Band minimum with Rashba spin–orbit coupling, in a centred rectangular lattice with plane group c2mm

A spin-½ particle in the infinite plane has H = p² + p₁σy − p₂σx + V, where p₁ and p₂ are the components of −i∇ along ∇x and across it (on the side of ∇y), and

V = −1.5 C₁ − 1.5 C₂
C₁ = cos x cos y
C₂ = cos 2x

The coordinates are the phases bᵢ·r of the conventional cell's reciprocal basis, so ∇² = ∂x² + 1.5∂y², with energies in units of ħ²b₁²/2m. Reciprocal vectors G = (h, j) have integer entries with h + j even, and |G|² = h² + 1.5j². Bound its least energy E₁ over all Bloch vectors.

Bounds are rounded outwards (lower ones down, upper ones up), and squared distances are rounded up. Percentages come from the printed numbers.

Term by term, V ≥ v = −(1.5×1 + 1.5×1) = −3. First bound E₀, the least energy of p² + V, whose eigenfunction is positive and so fully symmetric.

function | t = p² | mean square
f₁ = 1 | 0 | 1
f₂ = cos x cos y | 2.5 | 1/4
f₃ = cos 2x | 4 | 1/2
f₄ = cos 3x cos y | 10.5 | 1/4
f₅ = cos 4x | 16 | 1/2

C₁f₁ = f₂
C₂f₁ = f₃
Vf₁ = −1.5 f₂ − 1.5 f₃
C₁f₃ = (1/2) f₂ + (1/2) f₄
C₂f₃ = (1/2) f₁ + (1/2) f₅
Vf₃ = −0.75 f₁ − 0.75 f₂ − 0.75 f₄ − 0.75 f₅

Orthogonal to f₁ and f₃, p² + V ≥ t + v ≥ 2.5 − 3 = −0.5. So E = −1.261 is a lower bound if the Schur complement of p² + V − E on f₁ and f₃ is nonnegative. Each other function lowers that by at most the product of its couplings over t + v − E, which leaves [[a, b], [b, c]], with
a = 1.261 − 0.5625/0.761 ≥ 0.5218
c = 2.6305 − 0.140625/0.761 − 0.140625/8.761 − 0.28125/14.261 ≥ 2.4099
|b| = |−0.75 − 0.28125/0.761| ≤ 1.1196
As a > 0 and ac ≥ b², E₀ ≥ −1.261. From above, f₁ + u f₃ has energy (−1.5 u + 2 u²)/(1 + 0.5 u²), and u = 0.35 gives E₀ ≤ −0.263. More functions give −0.6068 ≤ E₀ ≤ −0.6067.

Without V the least energy is min [p² − |p|] = −0.25, so E₁ ≥ −3.250. Multiplying the minimizing spinor plane wave by that eigenfunction gives E₁ ≤ E₀ − 0.25 ≤ −0.856. Completing squares, H = (p₁ + 0.5σy)² + (p₂ − 0.5σx)² − 0.5 + V. A gauge field, even a matrix one, can't bring the kinetic energy below that of the spinor's modulus, so this diamagnetic inequality gives E₁ ≥ E₀ − 0.5 ≥ −1.107. Or give a share s of p² to the spin terms and the rest to V, and add the two parts' least energies. These rows include the best of s = 0.1, 0.2, …, 0.9:

s | spin part ≥ | lattice part ≥ | E₁ ≥
0.2 | −1.250 | −0.755 | −2.005
0.4 | −0.625 | −0.968 | −1.593
0.6 | −0.417 | −1.276 | −1.693

V's symmetries, with the spin turned to match, and time reversal leave 1/4 of the zone, a quadrilateral with corners Γ = (0, 0), (1, 0), (1, 1/6) and (0, 5/6). Keep 82 spinor waves, and use H ≥ p² − |p| − 3 on the rest, with |p| ≥ |G| − max |k|, in a Schur complement at energy 1.1, to get a lower matrix. Cut the domain into cells, and let μ be the lower matrix's least eigenvalue at k, which is at most the lowest band there. For any point c, μ − |k − c|² is concave in k, so its least value at the corners bounds the whole cell. With rounded entries, eight triangles give E₁ ≥ −1.058:

corners | μ there | c | squared distance to c | least difference
Γ, (1/4, 1/4), (0, 5/12) | −0.865, −0.960, −0.975 | (0.06, 0.3) | 0.139, 0.040, 0.025 | −1.004
Γ, (1/2, 0), (1/2, 1/12) | −0.865, −0.971, −0.971 | (0.36, 0.04) | 0.132, 0.022, 0.023 | −0.997
Γ, (1/2, 1/12), (1/2, 1/2) | −0.865, −0.971, −0.929 | (0.3, 0.26) | 0.192, 0.087, 0.127 | −1.058
(0, 5/12), (1/2, 1/2), (0, 5/6) | −0.975, −0.929, −0.920 | (0.17, 0.58) | 0.069, 0.119, 0.126 | −1.048
(1/4, 1/4), (1/2, 1/2), (0, 5/12) | −0.960, −0.929, −0.975 | (0.21, 0.45) | 0.062, 0.088, 0.046 | −1.022
(1/2, 0), (1, 0), (1/2, 1/12) | −0.971, −0.904, −0.971 | (0.68, 0.04) | 0.035, 0.105, 0.036 | −1.009
(1/2, 1/12), (1, 0), (1, 1/6) | −0.971, −0.904, −0.920 | (0.7, 0.12) | 0.043, 0.112, 0.094 | −1.016
(1/2, 1/12), (1, 1/6), (1/2, 1/2) | −0.971, −0.920, −0.929 | (0.67, 0.26) | 0.076, 0.122, 0.116 | −1.047

Ritz's value at about (0, 0.449), found by the bisection below, gives E₁ ≤ −0.974707. The slack is the distance to the best upper bound, as a share of E₀ − E₁ ≈ 0.368. Now bisect the worst cell repeatedly, each half keeping its parent's bound if that is better. Here the corner values and distances aren't rounded.

method | E₁ ≥ | slack | time
diamagnetic | −1.107 | 36% | –
sharing, s = 0.4 | −1.593 | 168% | –
two triangles | −1.346 | 101% | 16 ms
eight triangles | −1.056 | 22% | 86 ms
30 triangles | −0.993 | 5.0% | 0.3 s
120 triangles | −0.974729 | 0.0060% | 1.4 s

So −0.974729 ≤ E₁ ≤ −0.974707. At Γ the band is at least −0.865, so the minimum isn't there. The spin terms gain between 1.47 and 1.48 times what they do without V. At other couplings:

spin–orbit terms times | E₀ − E₁ | without V | a near-best k
0.5 | [0.090, 0.091] | 0.063 | (0, 0.21)
1 | [0.367, 0.369] | 0.250 | (0, 0.45)
1.5 | [0.832, 0.833] | 0.563 | (0.83, 0.20)